Testing a trial state with one node for a Coulomb-plus-quadratic potential in three dimensions

(a) A particle in three dimensions has H = −∇² + V with V = r²/4 − 2/r (ħ²/2m = 1). E₀ < E₁ < … are its levels with angular momentum ℓ = 1. Writing ψ = rYf(r), with Y a spherical harmonic, makes f a radial function in 5 dimensions, with ∇²f = f″ + 4f′/r and weight r⁴. The state f = (r − 5/3)φ with φ = r e^(−2r) has as many nodes as the eigenfunction of E₁, and mean energy C. Prove or refute the claim E₁ ≤ C.
(b) E₀ < E₁ < … are its levels with angular momentum ℓ = 2. Writing ψ = r²Yf(r), with Y a spherical harmonic, makes f a radial function in 7 dimensions, with ∇²f = f″ + 6f′/r and weight r⁶. The state f = (r − 11/5)φ with φ = r⁴ e^(−3r) has as many nodes as the eigenfunction of E₁, and mean energy C. The rest is as in (a).
(c) E₀ < E₁ < … are its levels with angular momentum ℓ = 3. Writing ψ = r³Yf(r), with Y a spherical harmonic, makes f a radial function in 9 dimensions, with ∇²f = f″ + 8f′/r and weight r⁸. The state f = (r − 5/2)φ with φ = r⁴ e^(−3r) has as many nodes as the eigenfunction of E₁, and mean energy C. The rest is as in (a).

Bounds are rounded outwards (lower ones down, upper ones up), and C is rounded towards E₁. Gaps and percentages come from the rounded numbers as printed.

(a) The variational principle covers the trial state only if it is orthogonal to the exact lowest state. Here f′/φ = −2r + 16/3 − 5/(3r). Averaging over the normalized φ², ⟨rⁿ⁺¹⟩/⟨rⁿ⟩ = (n + 7)/4, so ⟨1/r²⟩ = 8/15, ⟨1/r⟩ = 2/3, ⟨r⟩ = 7/4, ⟨r²⟩ = 7/2, ⟨r³⟩ = 63/8 and ⟨r⁴⟩ = 315/16. Then
  norm = ⟨r² − 10r/3 + 25/9⟩ = 7/2 − 35/6 + 25/9 = 4/9
  kinetic = ⟨4r² − 64r/3 + 316/9 − 160/(9r) + 25/(9r²)⟩ = 14 − 112/3 + 316/9 − 320/27 + 40/27 = 38/27
  potential = ⟨r⁴/4 − 5r³/6 + 25r²/36 − 2r + 20/3 − 50/(9r)⟩ = 315/64 − 105/16 + 175/72 − 7/2 + 20/3 − 100/27 = 437/1728
so C = (38/27 + 437/1728)/(4/9) = 2869/768 > 3.73.

The isotonic potential V₀ = r²/4 − 5/(4r²) has levels eₙ = (1/2)(4n + 4). Since
  r²(V − V₀ + 4/5) = 4r²/5 − 2r + 5/4 = (4/5)(r − 5/4)² ≥ 0
min–max gives E₁ ≥ 4 − 4/5 = 16/5.

A second Ritz value is always an upper bound. Take φ = r^(3/2) e^(−2r) and the orthogonal χ = (r − 2)φ. Matrix elements are taken as (g, Hh) = ∫(g′h′ + Vgh). Averaging over the normalized φ², ⟨rⁿ⁺¹⟩/⟨rⁿ⟩ = (n + 8)/4, so ⟨1/r²⟩ = 8/21, ⟨1/r⟩ = 4/7, ⟨r⟩ = 2, ⟨r²⟩ = 9/2, ⟨r³⟩ = 45/4 and ⟨r⁴⟩ = 495/16. Then
  (φ, Hφ) = ⟨r²/4 + 4 − 8/r + 9/(4r²)⟩ = 9/8 + 4 − 32/7 + 6/7 = 79/56
  (φ, Hχ) = ⟨r³/4 − r²/2 + 4r − 18 + 79/(4r) − 9/(2r²)⟩ = 45/16 − 9/4 + 8 − 18 + 79/7 − 12/7 = 15/112
  (χ, Hχ) = ⟨r⁴/4 − r³ + 5r² − 28r + 249/4 − 47/r + 9/r²⟩ = 495/64 − 45/4 + 45/2 − 56 + 249/4 − 188/7 + 24/7 = 809/448
  ‖χ‖² = ⟨r² − 4r + 4⟩ = 9/2 − 8 + 4 = 1/2
The Ritz values solve (E − 79/56)(E − 809/224) = 225/6272, so E₀ ≤ 1125/448 − √((493/448)² + 225/6272) < 1.40 and E₁ ≤ 1125/448 + √((493/448)² + 225/6272) < 3.63. That is less than C, so the claim is true here.

So 3.20 ≤ E₁ ≤ 3.63, a gap of 20% of the spacing E₁ − E₀ (2.14). Numerically (uncertified) E₁ ≈ 3.500. On the same scale the lower bound misses it by 14%, and the upper by 6.1%.

(b) Here f′/φ = −3r + 58/5 − 44/(5r). Averaging over the normalized φ², ⟨rⁿ⁺¹⟩/⟨rⁿ⟩ = (n + 15)/6, so ⟨1/r²⟩ = 18/91, ⟨1/r⟩ = 3/7, ⟨r⟩ = 5/2, ⟨r²⟩ = 20/3, ⟨r³⟩ = 170/9 and ⟨r⁴⟩ = 170/3. Then
  norm = ⟨r² − 22r/5 + 121/25⟩ = 20/3 − 11 + 121/25 = 38/75
  kinetic = ⟨9r² − 348r/5 + 4684/25 − 5104/(25r) + 1936/(25r²)⟩ = 60 − 174 + 4684/25 − 15312/175 + 34848/2275 = 2686/2275
  potential = ⟨r⁴/4 − 11r³/10 + 121r²/100 − 2r + 44/5 − 242/(25r)⟩ = 85/6 − 187/9 + 121/15 − 5 + 44/5 − 726/175 = 3487/3150
so C = (2686/2275 + 3487/3150)/(38/75) = 93679/20748 < 4.516.

The isotonic potential V₀ = r²/4 − 9/(4r²) has levels eₙ = (1/2)(4n + 6). Since
  r²(V − V₀ + 4/9) = 4r²/9 − 2r + 9/4 = (4/9)(r − 9/4)² ≥ 0
min–max gives E₁ ≥ 5 − 4/9 = 41/9. That exceeds C, so the claim is false.

Take φ = r^(5/2) e^(−5r/2) and the orthogonal χ = (r − 12/5)φ. Averaging over the normalized φ², ⟨rⁿ⁺¹⟩/⟨rⁿ⟩ = (n + 12)/5, so ⟨1/r²⟩ = 5/22, ⟨1/r⟩ = 5/11, ⟨r⟩ = 12/5, ⟨r²⟩ = 156/25, ⟨r³⟩ = 2184/125 and ⟨r⁴⟩ = 6552/125. Then
  (φ, Hφ) = ⟨r²/4 + 25/4 − 29/(2r) + 25/(4r²)⟩ = 39/25 + 25/4 − 145/22 + 125/88 = 5807/2200
  (φ, Hχ) = ⟨r³/4 − 3r²/5 + 25r/4 − 32 + 871/(20r) − 15/r²⟩ = 546/125 − 468/125 + 15 − 32 + 871/44 − 75/22 = 57/5500
  (χ, Hχ) = ⟨r⁴/4 − 6r³/5 + 769r²/100 − 99r/2 + 2597/20 − 3138/(25r) + 36/r²⟩ = 1638/125 − 13104/625 + 29991/625 − 594/5 + 2597/20 − 3138/55 + 90/11 = 63263/27500
  ‖χ‖² = ⟨r² − 24r/5 + 144/25⟩ = 156/25 − 288/25 + 144/25 = 12/25
The Ritz values solve (E − 5807/2200)(E − 63263/13200) = 1083/4840000, so E₀ ≤ 19621/5280 − √((28421/26400)² + 1083/4840000) < 2.640 and E₁ ≤ 19621/5280 + √((28421/26400)² + 1083/4840000) < 4.793.

So 4.555 ≤ E₁ ≤ 4.793, a gap of 11% of the spacing E₁ − E₀ (2.07). Numerically (uncertified) E₁ ≈ 4.6885. On the same scale the lower bound misses it by 6.4%, and the upper by 5.0%.

(c) Here f′/φ = −3r + 25/2 − 10/r. Averaging over the normalized φ², ⟨rⁿ⁺¹⟩/⟨rⁿ⟩ = (n + 17)/6, so ⟨1/r²⟩ = 3/20, ⟨1/r⟩ = 3/8, ⟨r⟩ = 17/6, ⟨r²⟩ = 17/2, ⟨r³⟩ = 323/12 and ⟨r⁴⟩ = 1615/18. Then
  norm = ⟨r² − 5r + 25/4⟩ = 17/2 − 85/6 + 25/4 = 7/12
  kinetic = ⟨9r² − 75r + 865/4 − 250/r + 100/r²⟩ = 153/2 − 425/2 + 865/4 − 375/4 + 15 = 3/2
  potential = ⟨r⁴/4 − 5r³/4 + 25r²/16 − 2r + 10 − 25/(2r)⟩ = 1615/72 − 1615/48 + 425/32 − 17/3 + 10 − 75/16 = 493/288
so C = (3/2 + 493/288)/(7/12) = 925/168 < 5.506.

The isotonic potential V₀ = r²/4 − 20/(9r²) has levels eₙ = (1/2)(4n + 25/3). Since
  r²(V − V₀ + 9/20) = 9r²/20 − 2r + 20/9 = (9/20)(r − 20/9)² ≥ 0
min–max gives E₁ ≥ 37/6 − 9/20 = 343/60. That exceeds C, so the claim is false.

Take φ = r⁴ e^(−3r) and the orthogonal χ = (r − 17/6)φ. Averaging over the normalized φ², ⟨rⁿ⁺¹⟩/⟨rⁿ⟩ = (n + 17)/6, so ⟨1/r²⟩ = 3/20, ⟨1/r⟩ = 3/8, ⟨r⟩ = 17/6, ⟨r²⟩ = 17/2, ⟨r³⟩ = 323/12 and ⟨r⁴⟩ = 1615/18. Then
  (φ, Hφ) = ⟨r²/4 + 9 − 26/r + 16/r²⟩ = 17/8 + 9 − 39/4 + 12/5 = 151/40
  (φ, Hχ) = ⟨r³/4 − 17r²/24 + 9r − 109/2 + 281/(3r) − 136/(3r²)⟩ = 323/48 − 289/48 + 51/2 − 109/2 + 281/8 − 34/5 = 1/30
  (χ, Hχ) = ⟨r⁴/4 − 17r³/12 + 1585r²/144 − 83r + 3139/12 − 5797/(18r) + 1156/(9r²)⟩ = 1615/72 − 5491/144 + 26945/288 − 1411/6 + 3139/12 − 5797/48 + 289/15 = 3989/1440
  ‖χ‖² = ⟨r² − 17r/3 + 289/36⟩ = 17/2 − 289/18 + 289/36 = 17/36
The Ritz values solve (E − 151/40)(E − 3989/680) = 1/425, so E₀ ≤ 1639/340 − √((711/680)² + 1/425) < 3.774 and E₁ ≤ 1639/340 + √((711/680)² + 1/425) < 5.868.

So 5.716 ≤ E₁ ≤ 5.868, a gap of 7.4% of the spacing E₁ − E₀ (2.05). Numerically (uncertified) E₁ ≈ 5.7984. On the same scale the lower bound misses it by 4.0%, and the upper by 3.4%.